Barta's bound for the XXZ model on a doubly bridged pair of triangles

For 6 spins 1/2, H = Σ (−SᵢˣSⱼˣ − SᵢʸSⱼʸ + 2 SᵢᶻSⱼᶻ) over 8 bonds: 1–2, 1–3, 2–3, 2–5, 3–4, 4–5, 4–6, 5–6. Bound the lowest energy E with total Sᶻ = 0, and the step from E to the lowest energy with Sᶻ = 1.

Bounds are rounded outwards (lower ones down, upper ones up) unless marked “about”, and the stars' minima are rounded down. Errors and the step's range come from the printed bounds.

Every exchange element is −1/2, though the graph has odd loops, so E ≥ min Hψ/ψ for any ψ > 0 on the 20 configurations with 3 spins down. If a counts antiparallel bonds, ψ = 1 has Hψ/ψ = 4 − 1.5a. As a is at most 6 and averages 8×2×3×3/(6×5) = 24/5, −5 ≤ E ≤ −3.200.

Take ψ = tᵃ with t = 1.58. Exchanging an antiparallel bond's spins adds −½t^(the change in a) to the diagonal energy. The worst configuration at each a:
a | configurations | down spins of the worst | Hψ/ψ
6 | 6 | {1,4,5} | −2 − ½(2 + 4t⁻¹) ≥ −4.266
5 | 8 | {2,3,4} | −1 − ½(2t + 2 + t⁻¹) ≥ −3.897
4 | 4 | {1,3,4} | −½(2t² + 2t) ≥ −4.077
2 | 2 | {1,2,3} | 2 − ½(2t⁴) ≥ −4.233
So E ≥ −4.266. Raising t worsens the row a = 2, and lowering it a = 6. Numerically, those values of a hold 0.47% and 59% of the true state's weight.

For comparison, a star of d bonds with Sᶻ = m has its lowest level at −Δ/4 − ½√((d+1)²/4 + (Δ² − 1)m²) if |m| ≤ (d − 1)/2, where Δ = 2 is the zz coupling. Its polarized states, at Δd/4, lie higher. H is half the sum of the stars of 2 and 3 bonds around every site, with the minima −0.5 − ½√(1.5² + 3×0.5²) and −0.5 − ½√(2² + 3×1²), so E ≥ ½(−2×1.367 − 4×1.823) = −5.013.

The eigenvector certifies −3.89354 ≤ E ≤ −3.89353. Barta's and Rayleigh's bounds, each optimized, with parameters counted after symmetry and errors relative to that upper end:
  tᵃ (1 parameter): −4.265 (9.5%) and −3.871 (0.58%)
  a factor per bond (3 parameters): −3.943 (1.3%) and −3.89254 (0.025%)
  + pairs at distance 2 (4 parameters): −3.89354 (<0.001%) and −3.89353 (<0.001%)
  + all pairs (4 parameters): −3.89354 (<0.001%) and −3.89353 (<0.001%)
Rayleigh's best t is about 1.542, and at its unrounded value Barta's bound is about −4.30.

With 2 spins down, such functions give [−3.31362, −3.31361]. So by them alone the step lies between −3.31362 + 3.89353 = 0.57991 and −3.31361 + 3.89354 = 0.57993. That sector's eigenvector certifies [−3.31362, −3.31361], and the two eigenvectors put the difference in [0.57991, 0.57993].